Density-matrix conditions for a triangular prism in the attractive Hubbard model

The six sites have one orbital each, and the nine bonds are 1–2–3, 4–5–6, 1–3, 1–4, 2–5, 3–6 and 4–6. The Hamiltonian is H = −t Σ hᵢⱼ + U Σ nᵢ↑nᵢ↓, where hᵢⱼ = Σσ (c†ᵢσ cⱼσ + h.c.) hops along a bond. Here t = 1 and U = −2, so energies are in units of t.

We bound E₀, the lowest energy of this finite lattice model with six electrons and any spin, by minimizing ⟨H⟩ under conditions that every two-electron density matrix obeys. The dual solutions are verified in interval arithmetic.

Bounds are rounded outwards (lower ones down, upper ones up, after a tiny safety margin that can shift even round values). Gaps, gains and their percentages come from the printed numbers, and those marked ≤ are rounded up.

The one-electron levels are −3, −1, 0 (twice) and 2 (twice), so six free electrons leave an open shell, with two in the two orbitals at 0. The best determinant found gives E₀ ≤ −11.2785 and a Lanczos vector of spin 0 over 400 determinants gives E₀ ≤ −11.7645, a correlation energy of 0.4860.

Averaged over spin rotations and the 12 permutations of the sites that preserve H, the one- and two-electron density matrices have 50 distinct entries, which fix ⟨H⟩ and are tied by ⟨Σnᵢ⟩ = 6 and ⟨c†c(Σnᵢ − 6)⟩ = 0. Condition D asks for ⟨A†A⟩ ≥ 0 for every combination A of products cc, which gives blocks of 21 singlet and 15 triplet pairs. Alone, it lets all 15 electron pairs take the ground state of two electrons with the one-body terms divided by 5. That energy is at least −2.2711 for a singlet and −0.8001 for a triplet, so E₀ ≥ 15×(−2.2711) = −34.0665. This puts 2.98 electrons in one orbital.

Q does the same for c†c†, and G for c†c less a constant, with 36 charge and 36 spin operators. T1 and T2 ask for ⟨A†A + AA†⟩ ≥ 0 with A made of ccc or of c†cc, in which three-electron terms cancel; T2 has 216 spin-½ and 90 spin-3/2 operators. Symmetry splits the blocks further.

conditions | largest block | seconds | E₀ ≥ | gap/correlation energy
DQ | 8 | 0.04 | −30.001 | 3752%
DG | 10 | 0.08 | −11.880 | 24%
DQG | 10 | 0.09 | −11.8659 | 21%
DQG + T1 | 18 | 0.1 | −11.8208 | 12%
DQG + T2 terms within a bond | 17 | 0.1 | −11.8659 | 21%
DQG + T2 terms on any two sites | 26 | 0.2 | −11.8521 | 18%
DQG + T1 + T2 | 56 | 0.5 | −11.7820 | 3.6%

The optima found violate the missing conditions by these lowest eigenvalues, for A with a unit vector of coefficients over distinct products of spin orbitals.

optimum | Q (singlet, triplet) | G (charge, spin) | T1 (spin ½, 3/2) | T2 (spin ½, 3/2)
D | −0.98, −0.98 | −3.3, −6.0 | −1.3, −1.3 | −6.0, −6.0
DQ | imposed | −0.080, −2.0 | −0.50, −0.50 | −2.0, −2.0
DG | −0.031, −0.00041 | imposed | −0.026, −0.011 | −0.041, −0.016
DQG | imposed | imposed | −0.016, −0.011 | −0.025, −0.015
DQG + T1 | imposed | imposed | imposed | −0.0063, −0.0041

A most violated T2 operator at the DQG optimum has 0.1%, 46.3% and 53.6% of its weight on one, two and three sites. Of the 0.0839 that T1 and T2 gain together, T1 alone brings 54% and T2 within bonds 0%. Taking one block out of DQG lowers its unrounded bound by 18.134 for G's spin block, 0.026 for D's singlets, 0.026 for G's charge block, 0.014 for Q's singlets and 0.003 for D's triplets, and by under 0.001 for Q's triplets. Some of the uncertified optimal moments compare with the symmetry-averaged trial state's as follows.

moment | DQ | DQG | all five | trial state
⟨n₁↑n₁↓⟩ | 2.500 | 0.360 | 0.349 | 0.346
⟨h₁₂⟩ | 0.000 | 0.928 | 0.930 | 0.936
⟨h₁₄⟩ | 0.000 | 0.659 | 0.671 | 0.668
⟨S₁·S₂⟩ | 0.000 | −0.063 | −0.069 | −0.072
⟨S₁·S₄⟩ | 0.000 | −0.042 | −0.048 | −0.048
natural occupation 2 | 1.000 | 1.899 | 1.891 | 1.900
natural occupation 3 | 1.000 | 1.015 | 1.019 | 1.015
natural occupation 4 | 1.000 | 1.015 | 1.019 | 1.015
natural occupation 5 | 1.000 | 0.057 | 0.051 | 0.049

As the electron number N varies, the first three rungs give these lower bounds.

N | best determinant | trial spin | E₀ ≤ | DQ | DG | DQG | last gap/correlation energy
2 | −6.33333 | 0 | −6.44001 | −6.44002 | −6.44002 | −6.44002 | ≤0.01%
3 | −7.666 | 1/2 | −7.811 | −9.516 | −7.894 | −7.877 | 46%
4 | −9.333 | 0 | −9.726 | −14.496 | −9.740 | −9.740 | 3.6%
5 | −10.043 | 1/2 | −10.345 | −21.543 | −10.743 | −10.736 | 129%
6 | −11.2785 | 0 | −11.7645 | −30.001 | −11.880 | −11.8659 | 21%
7 | −12.020 | 1/2 | −12.297 | −23.731 | −12.855 | −12.702 | 146%
8 | −13.333 | 0 | −13.643 | −18.305 | −13.749 | −13.660 | 5.5%